Order of two Bloch levels at k = (1/2, 1/2, 0) in a body-centred tetragonal lattice with space group I4̄

A particle in the infinite continuum has H = −∇² + V, with

V = −0.2 C₁ − 0.2 C₂ − 0.1 C₃
C₁ = cos x cos z + cos y cos z
C₂ = cos x sin z − cos y sin z
C₃ = cos(2x + y) cos z + cos(x − 2y) cos z

The coordinates are the phases bᵢ·r of the conventional cell's reciprocal basis, so ∇² = ∂x² + ∂y² + 0.75∂z², with energies in units of ħ²b₁²/2m. Reciprocal vectors G = (h, j, l) have integer entries with h + j + l even, and |G|² = h² + j² + 0.75l².

At Bloch vector k = (1/2, 1/2, 0), sector A is even under (x, y, z) → (−x, −y, z). Sector B is odd under (−x, −y, z). Bound their lowest levels, E_A and E_B, and Δ = E_B − E_A.

Bounds are rounded outwards (lower ones down, upper ones up), and each term in a sum's upper bound is rounded up. Percentages and bounds on Δ come from the printed numbers.

Term by term V ≥ −(0.2×2 + 0.2×2 + 0.1×2) = −1, and subdividing the cell proves V ≥ v = −0.601.

Sector A has symmetrized waves of kinetic energy 0.5, 1.25, 1.25, …, of which nine are needed.

function | kinetic energy t | mean square
f₁ = cos(x/2 + y/2) | 0.5 | 1/2
f₂ = cos(x/2 − y/2) cos z | 1.25 | 1/4
f₃ = cos(3x/2 + y/2) cos z | 3.25 | 1/4
f₄ = cos(3x/2 + y/2) sin z | 3.25 | 1/4
f₅ = cos(x/2 + 3y/2) cos z | 3.25 | 1/4
f₆ = cos(x/2 + 3y/2) sin z | 3.25 | 1/4
f₇ = cos(3x/2 − 3y/2) cos z | 5.25 | 1/4
f₈ = cos(x/2 − 5y/2) cos z | 7.25 | 1/4
f₉ = cos(5x/2 + 3y/2) cos z | 9.25 | 1/4

C₁f₁ = f₂ + (1/2) f₃ + (1/2) f₅
C₂f₁ = (1/2) f₄ − (1/2) f₆
C₃f₁ = (1/2) f₃ + (1/2) f₇ + (1/2) f₈ + (1/2) f₉
Vf₁ = −0.2 f₂ − 0.15 f₃ − 0.1 f₄ − 0.1 f₅ + 0.1 f₆ − 0.05 f₇ − 0.05 f₈ − 0.05 f₉

So f₁ has energy θ = 0.5, and squared couplings (after normalization) w₂ = 0.2²/2 = 0.02, w₃ = 0.15²/2 = 0.01125, w₄ = 0.1²/2 = 0.005, w₅ = 0.1²/2 = 0.005, w₆ = 0.1²/2 = 0.005, w₇ = 0.05²/2 = 0.00125, w₈ = 0.05²/2 = 0.00125 and w₉ = 0.05²/2 = 0.00125. Orthogonal to f₁, H ≥ t + v ≥ 1.25 − 0.601 = 0.649. By the Schur complement, any E below 0.649 with Σ w/(t + v − E) ≤ θ − E is a lower bound. At E = 0.405 the sum is 0.02/0.244 + 0.02625/2.244 + 0.00125/4.244 + 0.00125/6.244 + 0.00125/8.244 ≤ 0.0820 + 0.0117 + 0.0003 + 0.0003 + 0.0002 = 0.0945, and θ − E = 0.095, so E_A ≥ 0.405. Temple's inequality, with variance Σw = 0.05 and the second level at least 0.649, gives 0.5 − 0.05/0.149 ≥ 0.164. V averages 0 in f₂, so f₁ + u f₂ has energy (0.5 − 0.2 u + 0.625 u²)/(1 + 0.5 u²), and u = 0.26 gives E_A ≤ 0.475.

Sector B starts at t = 0.5, 1.25, 1.25, …, of which nine are needed.

function | t | mean square
g₁ = sin(x/2 + y/2) | 0.5 | 1/2
g₂ = sin(x/2 − y/2) sin z | 1.25 | 1/4
g₃ = sin(3x/2 + y/2) sin z | 3.25 | 1/4
g₄ = sin(3x/2 + y/2) cos z | 3.25 | 1/4
g₅ = sin(x/2 + 3y/2) sin z | 3.25 | 1/4
g₆ = sin(x/2 + 3y/2) cos z | 3.25 | 1/4
g₇ = sin(3x/2 − 3y/2) cos z | 5.25 | 1/4
g₈ = sin(x/2 − 5y/2) cos z | 7.25 | 1/4
g₉ = sin(5x/2 + 3y/2) cos z | 9.25 | 1/4

C₁g₁ = (1/2) g₄ + (1/2) g₆
C₂g₁ = −g₂ + (1/2) g₃ − (1/2) g₅
C₃g₁ = −(1/2) g₄ + (1/2) g₇ − (1/2) g₈ + (1/2) g₉
Vg₁ = 0.2 g₂ − 0.1 g₃ − 0.05 g₄ + 0.1 g₅ − 0.1 g₆ − 0.05 g₇ + 0.05 g₈ − 0.05 g₉

Here θ = 0.5, and w₂ = 0.2²/2 = 0.02, w₃ = 0.1²/2 = 0.005, w₄ = 0.05²/2 = 0.00125, w₅ = 0.1²/2 = 0.005, w₆ = 0.1²/2 = 0.005, w₇ = 0.05²/2 = 0.00125, w₈ = 0.05²/2 = 0.00125 and w₉ = 0.05²/2 = 0.00125. E must stay below 1.25 − 0.601 = 0.649. At E = 0.408 the sum is 0.02/0.241 + 0.01625/2.241 + 0.00125/4.241 + 0.00125/6.241 + 0.00125/8.241 ≤ 0.0830 + 0.0073 + 0.0003 + 0.0003 + 0.0002 = 0.0911, and θ − E = 0.092, so E_B ≥ 0.408. Temple's inequality, with variance Σw = 0.04, gives 0.5 − 0.04/0.149 ≥ 0.231. V averages 0 in g₂, so g₁ + u g₂ has energy (0.5 + 0.2 u + 0.625 u²)/(1 + 0.5 u²), and u = −0.26 gives E_B ≤ 0.475.

So far −0.067 ≤ Δ ≤ 0.07, which leaves the order open. Now let P project on a sector's n functions of least kinetic energy, listed above or not. Ritz's upper bound ignores the rest. Schur's lower bound keeps the couplings to them, but lowers V to −0.601 among them. Aronszajn's lowers W = V + 0.601 ≥ 0 to WP(PWP)⁻¹PW, and also bounds the second level, which Temple's inequality needs.

sector | n | Ritz (upper) | Schur | Aronszajn | Temple | (upper − best lower)/splitting | time
A | 1 | 0.500 | 0.405 | 0.415 | 0.164 | 2271% | 2 ms
A | 3 | 0.475 | 0.461 | 0.461 | 0.433 | 374% | 3 ms
A | 9 | 0.46481 | 0.46378 | 0.46380 | 0.45816 | 27% | 3 ms
A | 20 | 0.46426 | 0.46386 | 0.46386 | 0.46067 | 11% | 4 ms
A | 44 | 0.4638951 | 0.4638912 | 0.4638913 | 0.4638399 | 0.10% | 7 ms
A | 107 | 0.46389148 | 0.46389147 | 0.46389147 | 0.46389127 | 0.00027% | 25 ms
B | 1 | 0.500 | 0.408 | 0.418 | 0.231 | 2191% | 3 ms
B | 3 | 0.4743 | 0.4659 | 0.4660 | 0.4473 | 222% | 2 ms
B | 9 | 0.46840 | 0.46752 | 0.46753 | 0.46267 | 23% | 3 ms
B | 20 | 0.46796 | 0.46760 | 0.46760 | 0.46476 | 9.6% | 4 ms
B | 44 | 0.4676371 | 0.4676338 | 0.4676338 | 0.4675911 | 0.088% | 7 ms
B | 107 | 0.46763402 | 0.46763400 | 0.46763400 | 0.46763385 | 0.00053% | 24 ms

Hence 0.00374252 ≤ Δ ≤ 0.00374255, and A is lower. Among all the levels at this k (uncertified), E_A is band 1 and E_B is band 2.

First-order perturbation theory gives Δ = 0, missing the splitting. Second order gives 0.5 − 0.02/0.75 − 0.02625/2.75 − 0.00125/4.75 − 0.00125/6.75 − 0.00125/8.75 ≈ 0.463197 for A, which is provably too low, by about 19% of |Δ|. For B it gives 0.5 − 0.02/0.75 − 0.01625/2.75 − 0.00125/4.75 − 0.00125/6.75 − 0.00125/8.75 ≈ 0.466833, which is provably too low, by about 21% of |Δ|.

Against E_A ≈ 0.463891, at n = 9 the Ritz value, 0.464804, is 0.000913 too high and the Schur bound, 0.463787, is 0.000104 too low. The omitted part of the state has mean kinetic energy 5.6 and mean potential −0.10 (uncertified), where the bound assumes −0.601. Giving every omitted function the least of their kinetic energies, 3.5, makes the Schur bound 0.462701, which multiplies its error by 11. Using the floor −1 instead makes the Schur bound 0.463683, which multiplies its error by 2.0.